Searching for the best lower bound from a fixed number of operators: the out-of-plane π electrons of the cation C[C+]=NC=O

The cation C₃H₄NO⁺ (SMILES C[C+]=NC=O, with its heavy atoms numbered from the left). Bond lengths in Å: C2–N 1.16; C4–O 1.17. We keep 4 electrons in 4 atom-centred combinations of RHF/6-31G orbitals, and freeze the other 32. They are 1 = p(C2), 2 = p(N), 3 = p(C4), 4 = p(O).

Let a_p and b_p remove an up and a down electron from orbital p, and E_pq = a_p†a_q + b_p†b_q. Then H = Σ h_pq E_pq + ½ Σ (pq|rs) (E_pq E_rs − δ_qr E_ps) is defined by these rounded integrals, with h_pq = h_qp and (pq|rs) = (qp|rs) = (rs|pq). Any others are set to zero. That can drop small repulsion integrals. With that and the rounding, this H is only a model of the active space. Energies are in millihartree.
h11 = −1310, h22 = −1784, h33 = −1585, h44 = −1667, h12 = −206, h13 = 16, h23 = −107, h24 = 6, h34 = −171
(11|11) = 640, (11|22) = 375, (11|33) = 193, (11|44) = 155, (22|22) = 764, (22|33) = 329, (22|44) = 223, (33|33) = 655, (33|44) = 378, (44|44) = 837
(12|12) = 6, (23|23) = 3, (34|34) = 5
(11|12) = −4, (11|23) = −4, (22|12) = −12, (22|23) = −8, (22|24) = 6, (22|34) = −4, (33|12) = −3, (33|13) = 2, (33|23) = −6, (33|34) = −5, (44|23) = −4, (44|24) = 4, (44|34) = −15

E₀ is the lowest energy of this finite-basis H for 4 electrons with total spin 0. ⟨H⟩ is linear in the moments γ_pq = ⟨E_pq⟩ and Γ(pq|rs) = ⟨E_pq E_rs⟩ − δ_qr γ_ps, the spin-free one- and two-electron reduced density matrices (RDMs). As H is real, we can take the state to be real, with γ_pq = γ_qp and Γ(pq|rs) = Γ(rs|pq) = Γ(qp|sr). Minimizing ⟨H⟩ over all values of the moments that meet a chosen set of necessary conditions is a semidefinite program, and gives a lower bound (the variational 2-RDM method, or bootstrap).

Our operators are the excitations E_pq, the triplet excitations M_pq = √6 b_p†a_q, the singlet pairs S_pq = b_q a_p + b_p a_q, the triplet pairs T_pq = √6 a_q a_p, the hole pairs S† and T†, and c_p = √2 a_p and c†. The square roots only clear fractions. Averaging a state over all directions of its spin leaves γ and Γ unchanged, so we always do so, for trial states too. Then γ and Γ determine the averages of our operators' products. Normal ordering gives
⟨E_pq†E_rs⟩ = δ_pr γ_qs + Γ(qp|rs)
⟨M_pq†M_rs⟩ = 3δ_pr γ_qs − Γ(qp|rs) − 2Γ(qs|rp)
⟨S_pq†S_rs⟩ = Γ(pr|qs) + Γ(ps|qr)
⟨T_pq†T_rs⟩ = Γ(pr|qs) − Γ(ps|qr)
For holes, add 2δ_pq w_rs + 2δ_rs w_pq − δ_ps w_rq − δ_rq w_ps to each Γ(pq|rs), where w = δ − γ.

The N-representability conditions that we impose are:
- Sum rules, two for the number of electrons and one for the total spin: Σ γ_pp = 4, Σ_r Γ(pq|rr) = 3γ_pq and Σ_r Γ(pr|rq) = 0.
- Box bounds: 0 ≤ γ_pp ≤ 2, 0 ≤ Γ(pp|qq) ≤ 4, and any other γ is within ±1 and Γ within ±2.
- ⟨A†A⟩ ≥ 0 for each single operator A above.
- The square O†O has ⟨O†O⟩ ≥ 0 for every real combination O of the operators in a chosen basis, so that their moment matrix ⟨A†B⟩ is positive semidefinite. It has a block for each type of operator, and the constant 1 counts as type E. Complete blocks give the P (S, T), Q (S†, T†) and G (E, M) conditions.

This H is small enough to diagonalize, so we do that first. To make a trial state, we take the main kets of the exact lowest state, and optimize and round their amplitudes. This trial state, which we don't normalize, gives an upper bound. In its kets, pq creates the singlet pair a_p†b_q† + a_q†b_p†, and pp creates a_p†b_p†.
ψ = 100|22 34⟩ + 92|12 34⟩ + 88|22 44⟩ + 77|12 44⟩ + 46|11 34⟩ + 46|12 33⟩ + 46|22 33⟩ + 34|11 44⟩ + 24|11 33⟩ − 21|14 22⟩ − 20|24 33⟩ + 19|23 44⟩ − 18|14 33⟩ + 15|13 44⟩ + 11|11 24⟩ − 9|13 22⟩ − 8|14 23⟩ + 5|11 23⟩
Its energy is U ≈ −5279.631, and its correlation energy, counted from the determinant of its most occupied natural orbitals, is 61. The orbitals hold 0.73, 1.26, 0.85 and 1.16 electrons. By the gap we mean U minus the lower bound, and by a gain or loss a rise or fall of the lower bound. We also solve with complete blocks beforehand, and use that bound and E₀ to judge our progress and decide when to stop.

We start with the operators that act only within orbitals {1, 2} or {3, 4}:
Complete blocks: c, c†
Block E: 1, E11, E12, E21, E22, E33, E34, E43, E44
Block M: M11, M12, M21, M22, M33, M34, M43, M44
Block S: all but S13, S14, S23 and S24
Block S†: all but S13†, S14†, S23† and S24†
Block T: T12, T34
Block T†: T12†, T34†
The bound is then −5435.9.

We may add 9 operators, and want the smallest gap. We first choose them greedily. At each step we look for single operators or small groups that would rule out the current minimizer, and shortlist them, mainly by cheap estimates that use ψ. We try each candidate by solving again, and keep the one that raises the bound most per operator. Those that we show or work through are picked afterwards: the winner, and a sample that favours large gains and violations. Choices are made before rounding, and ties or very near ties are broken arbitrarily. Gains, losses and computed bounds follow from the rounded gaps, so a very small gain or loss shows as zero. Moments, matrix entries, weights and other diagnostics are each rounded from unrounded values, so they can disagree in the last digits, or show as zero when small. Numbers are computed in floating point unless they are called proved. Proved bounds are rounded outwards, and the windows between them come from the printed numbers, as do percentages. By the minimizer we mean the optimal moments, taken near their analytic centre if they aren't unique.

The dual solution is a certificate: it writes ⟨H⟩ as the bound plus nonnegative terms, such as weighted squares. A term's slack is its value in ψ, so the slacks add up to the gap and show where the bound, or ψ, falls short. In a tight certificate, an operator's square can therefore have a large weight only if the operator nearly annihilates ψ. A certificate's split into squares isn't unique, so squares that we quote in different places can come from different splits.

Step 1. The gap is 156.3. We try 32 candidates, and show 7.
Slack in each block or other part of the certificate, leaving out any that rounds to zero: box bounds 70, single operators 1, E 25, M 6, S 1, T† 1, c 28, c† 24.
Terms with most slack, taking at most one from each block: the square of c2 − 0.99 c3 − 0.8 c1 + 0.35 c4 with weight 66 has 22; the square of c2† + 0.65 c3† + 0.55 c1† + 0.23 c4† with weight 95 has 17; 7.4(2 + Γ(22|24)) has 15.
(a) The minimizer has Γ(24|44) = −2 (−0.03 in ψ; coefficient 8 in ⟨H⟩, counting every term with this moment) and Γ(12|41) = 2 (−0.17 in ψ; coefficient 0 in ⟨H⟩). For A = M24, B = M11 and C = M44,
⟨A†A⟩ = 3γ44 − 2Γ(22|44) − Γ(24|42) = 1.27
⟨A†B⟩ = −Γ(11|24) − 2Γ(12|41) = −5.96, ⟨B†B⟩ = 3γ11 − 3Γ(11|11) = 2.19
⟨A†C⟩ = −3Γ(24|44) = 6, ⟨B†C⟩ = −Γ(11|44) − 2Γ(14|41) = 0.07, ⟨C†C⟩ = 3γ44 − 3Γ(44|44) = 2.29
So O = A + 0.7B − 0.7C has ⟨O†O⟩ = −13, against 3.7 in ψ.
Adding M24 would constrain Γ(22|24), Γ(12|41), Γ(23|34), Γ(24|44) and Γ(24|43), whose box-bound terms have slack 15 + 10 + 8 + 7 + 4 = 44. It gains 35.7.
(b) The minimizer has Γ(22|24) = −2 (−0.01 in ψ; coefficient 12 in ⟨H⟩), γ22 = 1.20, γ24 = −0.03, γ44 = 1.12, Γ(22|22) = 0.47, Γ(22|44) = 1.37 and Γ(24|42) = −0.65. For O = S22† + S24†,
⟨O†O⟩ = [4 − 4γ22 + 2Γ(22|22)] + [2 − γ22 − γ44 + Γ(22|44) + Γ(24|42)] + 2[2Γ(22|24) − 2γ24] = 0.14 + 0.40 − 7.88 = −7.34, against 0.72 in ψ.
Adding S24† would constrain Γ(22|24), Γ(24|44) and Γ(24|43), whose box-bound terms have slack 15 + 7 + 4 = 26. It gains 43.7.
Gains from other candidates: E13 → 10.0; E24 → 42.5; E42 → 37.6; M42 → 36.0; T13 → 0.0.
We keep S24†, which puts a singlet pair into p(N) and p(O). The new certificate has S24† in the square of S22† + 0.67 S44† + 0.61 S24† + 0.33 S34†, with weight 4.9, and its cross terms with S24† supply all of the coefficient 12 of Γ(22|24) in ⟨H⟩.

If a square averages to −v at the minimizer, forcing it up to zero should raise the bound by about kv²/2, where k is its stiffness. A new operator often gains more than that, since it allows other squares too. One extra solve gives the stiffness of every square: 1/k = gᵀ(∇²Φ)⁻¹g, where g is the gradient of that average with respect to the independent moments, and Φ = −μ Σ log det is the interior-point solver's barrier, summed over the blocks and scalar inequalities, at the central path's point with μ = gap/200. These estimates can be a poor guide, so we leave them out at steps where box bounds account for much of the gap.

Step 2. The gap is 112.6. We try 31 candidates, and show 8.
Terms with most slack: the square of c3 − 0.95 c2 + 0.72 c1 − 0.4 c4 with weight 72 has 23; the square of c2† + 0.6 c1† + 0.57 c3† + 0.12 c4† with weight 103 has 18; the square of E22 + 0.99 E11 + 0.09 E33 − 2.08 + … with weight 337 has 12.
The off-diagonal moments that lower the minimizer's energy most, relative to ψ, are γ23 = 0.56 (0.22 in ψ; coefficient −214 in ⟨H⟩), Γ(22|23) = 2 (0.14 in ψ; coefficient −16 in ⟨H⟩), Γ(13|33) = −2 (0.04 in ψ; coefficient 4 in ⟨H⟩) and Γ(23|33) = 0.68 (0.10 in ψ; coefficient −12 in ⟨H⟩).
The minimizer has Γ(22|23) = 2 (0.14 in ψ; coefficient −16 in ⟨H⟩), γ22 = 1.20, γ23 = 0.56, γ33 = 0.88, Γ(22|22) = 0.47 and Γ(23|32) = −0.58. For O = E23 − 0.8 E22,
⟨O†O⟩ = [γ33 + Γ(23|32)] + 0.64[γ22 + Γ(22|22)] − 1.6[γ23 + Γ(22|23)] = 0.30 + 1.07 − 4.10 = −2.73, against 1.1 in ψ.
Adding E23 would give the enlarged matrix the lowest eigenvalue −3.0, whose eigenvector's square has stiffness 5.6, which suggests a gain of 25. It gains 16.8.
Other candidates:
add | lowest eigenvector of the enlarged matrix | eigenvalue −v | eigenvector's square in ψ | k | kv²/2 | gain
E13 | 0.7 E13 + 0.5 E33 − 0.3 E11 + 0.3 E12 + … | −2.3 | 0.45 | 4.1 | 11 | 8.5
M13 | 0.7 M13 − 0.5 M12 − 0.4 M33 + 0.3 M11 + … | −9.1 | 1.0 | 0.50 | 21 | 12.8
M31 | 0.7 M31 − 0.5 M21 − 0.4 M33 + 0.2 M11 + … | −8.0 | 1.0 | 0.65 | 21 | 11.6
M41 | 0.7 M43 + 0.6 M41 − 0.2 M11 + 0.1 M33 + … | −1.3 | 0.53 | 0.089 | 0.1 | 0.0
S13 | 0.7 S13 + 0.5 S33 + 0.4 S12 − 0.3 S11 + … | −5.5 | 0.37 | 1.0 | 15 | 14.3
S23 | 0.7 S23 − 0.6 S22 − 0.3 S33 + 0.06 S11 + … | −3.6 | 0.52 | 4.1 | 27 | 15.0
S13† | 0.7 S13† + 0.5 S33† + 0.5 S12† − 0.1 S24† + … | −5.4 | 0.80 | 2.1 | 31 | 16.6
We keep E23, which moves an electron from p(C4) to p(N).

In tables, O combines the new operators, and perhaps some already in the basis, so that its square has a negative average at the minimizer.

Steps 3 to 9, showing only what we keep:
step | gap | add | O | ⟨O†O⟩ | in ψ | gain
3 | 95.8 | E32 | E33 − 0.8 E32 − 0.5 E22 | −0.49 | 0.60 | 65.6
4 | 30.2 | E13 | E13 + 0.9 E33 | −2.3 | 1.4 | 11.1
5 | 19.12 | E31 | E31 − 0.7 E32 − 0.7 E43 + 0.7 E44 | −0.51 | 0.10 | 5.13
6 | 13.99 | E24 | E24 + 0.8 E22 − 0.7 E21 − 0.7 E23 | −0.79 | 0.20 | 4.35
7 | 9.64 | S23† | S22† − 0.8 S44† + 0.7 S23† + 0.7 S33† − 0.4 S11† | −0.17 | 0.024 | 1.98
8 | 7.66 | M32 | M34 + 0.8 M12 + 0.8 M22 − 0.8 M33 + 0.4 M32 | −0.27 | 0.045 | 2.67
9 | 4.99 | M13 | M34 + 0.8 M12 + 0.8 M44 − 0.7 M11 − 0.5 M13 | −0.30 | 0.078 | 1.30

With 9 operators added, the bound is −5283.32 and the gap is 3.69.

Later choices can make earlier ones redundant, so we next try swaps. We take out each of the added operators in turn, try up to 20 likely others in its place, and list the best of them. For up to seven rounds we make the best swap, unless it gains very little. After the first round, a table may show only the best swap and a random sample of the others.

Swap 1. The gap is 3.69.
Slack by part: E 1.80, M 1.37, S 0.28, S† 0.17, c† 0.07.
take out | gap without it | put in | gap then
E13 | 5.48 | M23 | 4.00
E23 | 14.08 | S23 | 6.94
E24 | 6.81 | E42 | 3.69
E31 | 4.10 | E42 | 3.30
E32 | 11.89 | S23 | 7.05
M13 | 4.99 | M23 | 3.81
M32 | 5.91 | M31 | 4.60
S23† | 5.90 | S23 | 4.19
S24† | 4.59 | E42 | 3.41
We swap E31 for E42.

Swap 2. The gap is 3.30.
take out | gap without it | put in | gap then
E23 | 18.76 | M42 | 9.12
E24 | 4.45 | M42 | 3.31
M13 | 7.28 | T23 | 3.67
S23† | 8.98 | M23 | 3.65
S24† | 3.69 | M42 | 3.01
Without S24†, the minimizer has Γ(14|22) = −0.48 (−0.21 in ψ; coefficient 0 in ⟨H⟩). For A = M12, B = M22 and C = M42,
⟨A†A⟩ = 3γ22 − 2Γ(11|22) − Γ(12|21) = 2.00
⟨A†B⟩ = −3Γ(12|22) = −1.81, ⟨B†B⟩ = 3γ22 − 3Γ(22|22) = 1.80
⟨A†C⟩ = −Γ(12|24) − 2Γ(14|22) = 0.85, ⟨B†C⟩ = −3Γ(22|24) = 0.13, ⟨C†C⟩ = 3γ22 − 2Γ(22|44) − Γ(24|42) = 1.62
So O = A + B − 0.5C has ⟨O†O⟩ = −0.40, against 0.14 in ψ.
We swap S24† for M42.

Swap 3. The gap is 3.01.
Terms with most slack: the square of E22 + 0.87 E33 − 0.31 E21 − 2.15 + … with weight 62 has 0.6; the square of M11 + 0.94 M44 + 0.88 M33 + 0.82 M21 + … with weight 40 has 0.5; the square of S34 − 0.78 S33 − 0.75 S44 + 0.12 S11 + … with weight 14 has 0.19.
take out | gap without it | put in | gap then
E23 | 9.35 | T13 | 6.61
E42 | 4.53 | E31 | 3.49
M13 | 6.98 | T23 | 3.15
M32 | 3.59 | M24 | 2.656
M42 | 3.69 | M23 | 3.08
Without M32, the minimizer has Γ(23|44) = 0.31 (0.27 in ψ; coefficient −8 in ⟨H⟩) and Γ(33|44) = 0.729 (0.716 in ψ). For A = M34, B = M44 and C = M24,
⟨A†A⟩ = 3γ44 − 2Γ(33|44) − Γ(34|43) = 1.405
⟨A†B⟩ = −3Γ(34|44) = −1.664, ⟨B†B⟩ = 3γ44 − 3Γ(44|44) = 2.065
⟨A†C⟩ = −2Γ(23|44) − Γ(24|43) = −0.420, ⟨B†C⟩ = −3Γ(24|44) = 0.078, ⟨C†C⟩ = 3γ44 − 2Γ(22|44) − Γ(24|42) = 1.34
So O = A + 0.8B + 0.3C has ⟨O†O⟩ = −0.030, against 0.011 in ψ.
We swap M32 for M24.

Swap 4. The gap is 2.656.
Slack by part: E 1.42, M 0.73, S 0.13, S† 0.38.
take out | gap without it | put in | gap then
E32 | 11.06 | S23 | 7.01
E42 | 5.38 | S24 | 3.37
M13 | 5.56 | T23 | 2.584
M42 | 5.70 | M32 | 3.45
S23† | 4.50 | M31 | 3.24
Without M13, the minimizer has Γ(12|23) = 0.33 (0.19 in ψ; coefficient 0 in ⟨H⟩), Γ(13|22) = −0.20 (−0.07 in ψ; coefficient 0 in ⟨H⟩), Γ(11|22) = 0.61, Γ(12|21) = 0.57, Γ(22|33) = 1.03 and Γ(23|32) = −0.41. For O = T12 − 0.3 T23,
⟨O†O⟩ = [Γ(11|22) − Γ(12|21)] + 0.09[Γ(22|33) − Γ(23|32)] − 0.6[Γ(12|23) − Γ(13|22)] = 0.040 + 0.130 − 0.318 = −0.148, against 0.030 in ψ.
We swap M13 for T23.

Swap 5. The gap is 2.584.
take out | gap without it | put in | gap then
E13 | 13.54 | E31 | 3.36
E23 | 15.56 | S23 | 7.36
E24 | 3.86 | M31 | 3.13
E32 | 18.71 | S23 | 8.56
E42 | 6.25 | S24 | 3.70
M24 | 3.67 | M23 | 3.08
M42 | 6.26 | M32 | 3.83
S23† | 4.55 | E31 | 3.30
T23 | 5.56 | T14† | 2.584
These swaps would gain very little, if anything, so we stop.

A greedy search favours the blocks that it has already opened. So for each block that lacks more than 4 operators at the start, we also try filling it first, and using the others only once it stops gaining. In both stages we undo any last steps that gain little per operator. These are the operators picked, with the gap after each:
Block E first: E24 → 113.8; E23 → 86.5; E32 → 25.01; E31 → 13.12; E13 → 10.55; E42 → 9.03; E14 → 7.83; E41 → 7.20; S23† → 5.29.
Block M first: M42 → 120.3; M24 → 66.7; M32 → 51.8; M23 → 36.2; M31 → 29.34; M13 → 23.59; M14 → 19.82; M41 → 18.18; E32 → 11.70.
We also try a beam search, with a tighter shortlist. It extends each basis by only its most promising candidates, and keeps the best four such bases of each size, counting those with equal gaps as one. It picks these, with the gap after each: E24 → 113.8; E23 → 86.5; E32 → 25.01; E31 → 13.12; M23 → 10.38; M32 → 5.41; E42 → 4.14; S23 → 3.30; M24 → 2.682.

We can also work downwards, by completing blocks and then repeatedly dropping the new operators that the certificate needs least, until few enough are left:
blocks completed | new operators | gap with them all | left after pruning | gap
all | 32 | 1.355 | E13, E23, E32, E42, M13, M24, M31, M42, S23† | 2.715

The best choice that we kept is E13, E23, E24, E32, E42, M24, M42, S23† and T23, with a gap of 2.584 against the greedy 3.69. It has 5 operators in common with the greedy choice.

Completing every block, which gives all of P, Q and G, would leave a gap of 1.355. Adding the T1 and T2 conditions as well, ⟨O†O + OO†⟩ ≥ 0 for every cubic O, would leave 0.149.

The sum-of-squares certificate for the conditions that we chose, rounded to rational numbers and verified in exact arithmetic, proves E₀ ≥ −5282.215. These are some of its main squares:
weight | operator | slack
664 | E22 + 0.75 E11 + 0.43 E33 − 2.19 + … | 0.34
274 | E11 + 0.53 E21 − 0.24 E12 − 1.18 + … | 0.52
128 | E33 + 0.39 E43 + 0.27 E23 − 1.04 + … | 0.19
66 | M43 − 0.68 M44 − 0.22 M42 − 0.16 M34 + … | 0.19
27 | M44 + 0.81 M34 + 0.46 M11 + 0.45 M21 + … | 0.16
16 | M21 + 0.88 M11 − 0.67 M34 + 0.45 M33 + … | 0.16
The sum E11 + E22 counts the electrons in p(C2) and p(N) together, and that number fluctuates much less than its parts: its variance is 0.042 in ψ, against 0.34 for E22 alone.
To see why E11 and the constant go together, note that E11|12 34⟩ = |12 34⟩. So this ket of ψ is annihilated by E11 − 1. Its square averages to 0.41 in ψ, against 0.86 for E11 alone.
Note that M43|12 33⟩ = M44|12 34⟩. These kets have amplitudes 46 and 92 in ψ, so they cancel in M43 − 0.5 M44. Its square averages to 0.066 in ψ, against 0.50 for M43 alone.

With the trial state, we have proved −5282.215 ≤ E₀ ≤ −5279.631, a window of 2.584, or 4.2% of ψ's correlation energy. Our earlier diagonalization gave E₀ ≈ −5279.780, so the lower bound is off by 2.435 and the upper by 0.149.